The mixture A₃B₂C in a three-dimensional trap, with Gaussian forces

Three bosons A of mass 2, two bosons B of mass 3 and one particle C of mass 3 move in ℝ³, each with p²/2m + ½mx² (ħ = ω = 1). A pair at distance r has V = 4 exp(−r²) for AA, V = −4 exp(−r²) for AB, V = −2 exp(−r²) for AC, V = 2 exp(−r²) for BB and V = −8 exp(−r²) for BC. E is the ground-state energy.

Bounds, including those on the pairs' levels, are rounded outwards (lower ones down, upper ones up). The gap and percentages come from the printed numbers.

The total mass is 6 + 6 + 3 = 15. Post's identity makes H − 3/2 a sum of pair terms ½wp² + ½kr² + V, with k = mm′/15 and w = (m + m′)²/(15mm′). Bazley's projection certifies their levels.
pair | number | k | w | √(wk) | first order | level ≥
AA | 3 | 4/15 | 4/15 | 0.26667 | 0.4000 + 1.4142 | 0.9166
AB | 6 | 2/5 | 5/18 | 0.3333 | 0.5000 − 1.6114 | −1.9630
AC | 3 | 2/5 | 5/18 | 0.3333 | 0.5000 − 0.8057 | −0.5805
BB | 1 | 3/5 | 4/15 | 0.4000 | 0.6000 + 0.9295 | 1.2377
BC | 2 | 3/5 | 4/15 | 0.4000 | 0.6000 − 3.7181 | −5.0900
So E ≥ 1.5 + 3 × 0.9166 − 6 × 1.9630 − 3 × 0.5805 + 1.2377 − 2 × 5.0900 = −18.2120.

The internal kinetic energy of A₃ and B₂ can be reshared, since any normalized mix of pᵢ − P/N, pⱼ − P′/N′ and two species' relative momentum is conjugate to r, with P and P′ their total momenta. A share s from N bosons of total mass M gives like pairs w = 4s/M, and n unlike pairs √w = Σ√(s(N − 1)²/Mn) + √((M + M′)²/15MM′n). A gives 0.047 (was 2/5) to AA, 0.762 (was 2/5) to AB and 0.191 (was 1/5) to AC; B gives 0.536 (was 2/5) to AB, 0.019 (was 2/5) to BB and 0.445 (was 1/5) to BC (0.68 s to optimize).
pair | w, rounded down | √(wk) | first order | level ≥
AA | 0.047 × 2/3 ≥ 0.031333 | 0.09141 | 0.1371 + 2.5707 | 0.7036
AB | [√(0.762 × 1/9) + √(0.536 × 1/36) + √(2/45)]² ≥ 0.38914 | 0.3945 | 0.5918 − 1.4288 | −1.6455
AC | [√(0.191 × 2/9) + √(1/10)]² ≥ 0.27274 | 0.330297 | 0.4954 − 0.8107 | −0.5913
BB | 0.019 × 2/3 ≥ 0.012666 | 0.08718 | 0.1308 + 1.6318 | 0.9527
BC | [√(0.445 × 1/12) + √(3/20)]² ≥ 0.33624 | 0.44916 | 0.6737 − 3.4598 | −4.7671
Now E ≥ 1.5 + 3 × 0.7036 − 6 × 1.6455 − 3 × 0.5913 + 0.9527 − 2 × 4.7671 = −16.6176.

From above take exp(−½Σar²), with a = −0.18 for AA, 1.2 for AB, 0.96 for AC, 0.63 for BB and 2.6 for BC. A pair has ⟨r²⟩ = (3/2)R and ⟨exp(−r²)⟩ = (1 + R)^(−3/2), where R is its resistance in a network of conductances a. Modes within A have stiffness −3 × 0.18 + 2 × 1.2 + 1 × 0.96 = 2.82 and within B have stiffness 3 × 1.2 + 2 × 0.63 + 1 × 2.6 = 7.46. Energies are rounded up.
pair | R | (3/4)a(1/m + 1/m′) | (3/4)kR | ⟨V⟩ | all such pairs
AA | 2/2.82 ≈ 0.7092 | −0.1350 | 0.1419 | 1.7901 | 5.3910
AB | (2/3)/2.82 + (1/2)/7.46 + 1/9.053 ≈ 0.4139 | 0.7500 | 0.1242 | −2.3792 | −9.0300
AC | (2/3)/2.82 + 1/5.899 ≈ 0.4059 | 0.6000 | 0.1218 | −1.1997 | −1.4337
BB | 2/7.46 ≈ 0.2681 | 0.3150 | 0.1207 | 1.4006 | 1.8363
BC | (1/2)/7.46 + 1/7.257 ≈ 0.20482 | 1.3000 | 0.0922 | −6.0493 | −9.3142
With the centre of mass, E ≤ −11.0506.

So −16.6176 ≤ E ≤ −11.0506. The gap 5.5670 is 15% of the trial state's Σ|⟨V⟩| = 36.7, and resharing closed 22% of Post's. Gaussians of the unrounded widths overshoot the reshared levels by totals of 3.7846 for AA, 0.5740 for AB, 0.0520 for AC, 0.6040 for BB and 0.0825 for BC, leaving 0.4699 for the trial state's extra kinetic energy and rounding. Attraction wins, as E is below the free 9. Without the trap this state has internal energy −14.392 or less, so some of the atoms bind by themselves.

Changing only AB gives:
V for AB | A's share to AB | Post | reshared | upper
4 exp(−r²) | 0.168 | 0.691 | 2.061 | 8.024
−2 exp(−r²) | 0.615 | −9.917 | −8.815 | −4.403
−8 exp(−r²) | 0.872 | −36.786 | −33.976 | −26.918